Temple and Schur bounds for V₄ as a triangle with a dangling site

All 4 sites are V⁴⁺ (s = 1/2). H = Σ J Sᵢ·Sⱼ over 4 bonds (model values, cm⁻¹):
J = 150 on 1–3
J = 120 on 2–3
J = 90 on 1–2
J = 70 on 3–4
Bound E(S), the lowest energy of total spin S, and find the ground state's spin.

Bounds are rounded outwards (lower ones down, upper ones up), and the squared elements w and the terms of Schur's sum are rounded up. Errors and differences come from the printed numbers.

With S(…) summing spins, H is H₀ = 90 S₁·S₂ + 120 S(1,2,4)·S₃ plus V = 30 S₁·S₃ − 50 S₃·S₄. If S(1,2) and S(1,2,4) have spins a and b, H₀ has Kambe's levels ε = 45 a(a+1) − 60 b(b+1) + 60 S(S+1) − 112.5. Piece by piece,
  30 S₁·S₃ ≥ −30×(1/2)×(1/2 + 1) = −22.5
  −50 S₃·S₄ ≥ −50×(1/2)×(1/2) = −12.5
So V ≥ −22.5 − 12.5 = −35.

By Weyl, a sector's nth level is at least its nth ε − 35; ρ is this bound for n = 2. Its first Kambe state has ⟨H⟩ = η ≥ E, where each bond of V adds J × projection factors × the dot product of the groups it joins. V's squared elements w to other states follow from 6j symbols, and only nonzero ones are listed. Temple gives E ≥ η − Σw/(ρ − η) if η < ρ. The Schur complement gives E ≥ L if L < ρ and Σ w/(ε − 35 − L) ≤ η − L.

S = 1, 3 multiplets: (a, b) = (1, 3/2) at ε = −127.5, (0, 1/2) at −37.5, (1, 1/2) at 52.5.
  η = −127.5 + 30×(1/3)×(−5/4) − 50×(1/3)×(−5/4) = −715/6, between −119.167 and −119.166, and ρ = −72.5.
  To (0, 1/2) at −37.5: w = 30²×1/6 = 150
  To (1, 1/2) at 52.5: w = (30 + 2×50)²×1/18 < 938.9
  Temple: E ≥ −119.167 − 1088.9/46.666 ≥ −142.51.
  Schur: L = −128.3 works, as 150/55.8 + 938.9/145.8 ≤ 2.689 + 6.44 = 9.129 ≤ 9.133.

S = 0, 2 multiplets: (a, b) = (0, 1/2) at ε = −157.5, (1, 1/2) at −67.5.
  η = −157.5 + 0 − 50×(−3/4) = −120, and ρ = −102.5.
  To (1, 1/2) at −67.5: w = 30²×3/16 = 168.75
  Temple: E ≥ −120 − 168.75/17.5 ≥ −129.65.
  Schur: L = −126.92 works, as 168.75/24.42 ≤ 6.911 ≤ 6.92.

Diagonalization certifies −126.361 ≤ E(1) ≤ −126.360. Errors from that upper end, relative to η − E ≈ −119.166 + 126.36 = 7.194, with Schur and Ritz keeping the lowest Kambe states exactly:
  Weyl: ≥ −162.5 (502%)
  Temple: ≥ −142.51 (224%)
  1 state: ≥ −128.3 (27%), ≤ −119.166 (100%)
  2 states: ≥ −127.86 (21%), ≤ −121.27 (71%)
With the true second level, about −47.90, in place of ρ, Temple's formula would give −119.166 − 1088.9/71.266 ≈ −134.45, an error of 112%.

For other spins Weyl gives E(2) ≥ 77.5 from (1, 3/2). That leaves S = 0 and 1 open. With every sector diagonalized, E(1) ≤ −126.36 and any other spin has E ≥ −125.528, so 1 is lowest, by at least 0.832 cm⁻¹.